Solvable potentials from below for a Hulthén potential with exponential terms

(a) A particle in three dimensions has H = −∇² + V with V = −16/(e^r − 1) + 4e^(−2r) (ħ²/2m = 1). E₀ < E₁ < … are its levels among s states. Bound the first levels from below, each by its own solvable potential, and enclose the spacing E₁ − E₀.
(b) As in (a), with V = −16/(e^r − 1) + 10e^(−2r).

Bounds are rounded outwards (lower ones down, upper ones up). Percentages and bounds on E₁ − E₀ come from the rounded numbers as printed.

(a) On u = rψ, with u(0) = 0, H acts as −u″ + Vu. Put z = 1 − e^(−r) ∈ (0, 1), so that z′ = 1 − z and V = −16/z + 20 − 8z + 4z².

By the min–max principle, V ≥ V₀ + C everywhere puts each level at least C above the matching level of V₀. The best V₀ can differ for each n.

Level n = 0. The Hulthén potential V₀ = −16/z has levels eₙ = −(16 + (n + 1)²)²/(2n + 2)² while (n + 1)² < 16, and a continuum from −16. Since
  V − V₀ − 16 = 4 − 8z + 4z² = 4(1 − z)² ≥ 0
min–max gives E₀ ≥ −289/4 + 16 = −225/4.

Level n = 1. With the same comparison to V₀ = −16/z, min–max gives E₁ ≥ −25 + 16 = −9.

Level n = 2. With the same comparison to V₀ = −16/z, min–max gives E₂ ≥ −625/36 + 16 = −49/36.

Upper bounds. The eigenvalues of H on any two-dimensional subspace, its Ritz values, lie above E₀ and E₁ in turn. Take φ = z e^(−3r) and the orthogonal χ = (z − 1/3)φ. Matrix elements are taken as (g, Hh) = ∫(g′h′ + Vgh). Averaging over the normalized φ², ⟨zⁿ⁺¹⟩/⟨zⁿ⟩ = (n + 3)/(n + 9), so ⟨1/z²⟩ = 28, ⟨1/z⟩ = 4, ⟨z⟩ = 1/3, ⟨z²⟩ = 2/15, ⟨z³⟩ = 2/33 and ⟨z⁴⟩ = 1/33. Then
  (φ, Hφ) = ⟨1/z² − 24/z + 36 − 8z + 4z²⟩ = 28 − 96 + 36 − 8/3 + 8/15 = −512/15
  (φ, Hχ) = ⟨−1/(3z²) + 10/z − 41 + 128z/3 − 28z²/3 + 4z³⟩ = −28/3 + 40 − 41 + 128/9 − 56/45 + 8/33 = 1429/495
  (χ, Hχ) = ⟨1/(9z²) − 4/z + 82/3 − 572z/9 + 457z²/9 − 32z³/3 + 4z⁴⟩ = 28/9 − 16 + 82/3 − 572/27 + 914/135 − 64/99 + 4/33 = −736/1485
  ‖χ‖² = ⟨1/9 − 2z/3 + z²⟩ = 1/9 − 2/9 + 2/15 = 1/45
The Ritz values solve (E + 512/15)(E + 736/33) = 2042041/5445, so E₀ ≤ −1552/55 − √((976/165)² + 2042041/5445) < −48.46 and E₁ ≤ −1552/55 + √((976/165)² + 2042041/5445) < −7.96.

So −56.25 ≤ E₀ ≤ −48.46 and −9.00 ≤ E₁ ≤ −7.96, which gives 39.46 ≤ E₁ − E₀ ≤ 48.29. Numerically (not certified) the levels are −53.447, −7.993 and −1.146, so the lower bounds −56.25, −9.00 and −1.37 miss by 6.2%, 2.2% and 0.49% of the first spacing.

(b) Put z = 1 − e^(−r) ∈ (0, 1), so that z′ = 1 − z and V = −16/z + 26 − 20z + 10z².

Level n = 0. The Hulthén potential V₀ = −16/z has levels eₙ = −(16 + (n + 1)²)²/(2n + 2)² while (n + 1)² < 16, and a continuum from −16. Since
  V − V₀ − 16 = 10 − 20z + 10z² = 10(1 − z)² ≥ 0
min–max gives E₀ ≥ −289/4 + 16 = −225/4.

Level n = 1. With the same comparison to V₀ = −16/z, min–max gives E₁ ≥ −25 + 16 = −9.

Level n = 2. With the same comparison to V₀ = −16/z, min–max gives E₂ ≥ −625/36 + 16 = −49/36.

Upper bounds. Take φ = z e^(−5r/2) and the orthogonal χ = (z − 3/8)φ. Averaging over the normalized φ², ⟨zⁿ⁺¹⟩/⟨zⁿ⟩ = (n + 3)/(n + 8), so ⟨1/z²⟩ = 21, ⟨1/z⟩ = 7/2, ⟨z⟩ = 3/8, ⟨z²⟩ = 1/6, ⟨z³⟩ = 1/12 and ⟨z⁴⟩ = 1/22. Then
  (φ, Hφ) = ⟨1/z² − 23/z + 153/4 − 20z + 10z²⟩ = 21 − 161/2 + 153/4 − 15/2 + 5/3 = −325/12
  (φ, Hχ) = ⟨−3/(8z²) + 85/(8z) − 1339/32 + 197z/4 − 95z²/4 + 10z³⟩ = −63/8 + 595/16 − 1339/32 + 591/32 − 95/24 + 5/6 = 45/16
  (χ, Hχ) = ⟨9/(64z²) − 303/(64z) + 7681/256 − 545z/8 + 2005z²/32 − 55z³/2 + 10z⁴⟩ = 189/64 − 2121/128 + 7681/256 − 1635/64 + 2005/192 − 55/24 + 5/11 = −4685/8448
  ‖χ‖² = ⟨9/64 − 3z/4 + z²⟩ = 9/64 − 9/32 + 1/6 = 5/192
The Ritz values solve (E + 325/12)(E + 937/44) = 1215/4, so E₀ ≤ −3193/132 − √((191/66)² + 1215/4) < −41.8 and E₁ ≤ −3193/132 + √((191/66)² + 1215/4) < −6.5.

So −56.3 ≤ E₀ ≤ −41.8 and −9.0 ≤ E₁ ≤ −6.5, which gives 32.8 ≤ E₁ − E₀ ≤ 49.8. Numerically (not certified) the levels are −49.26, −6.58 and −0.87, so the lower bounds −56.3, −9.0 and −1.4 miss by 16%, 5.7% and 1.2% of the first spacing.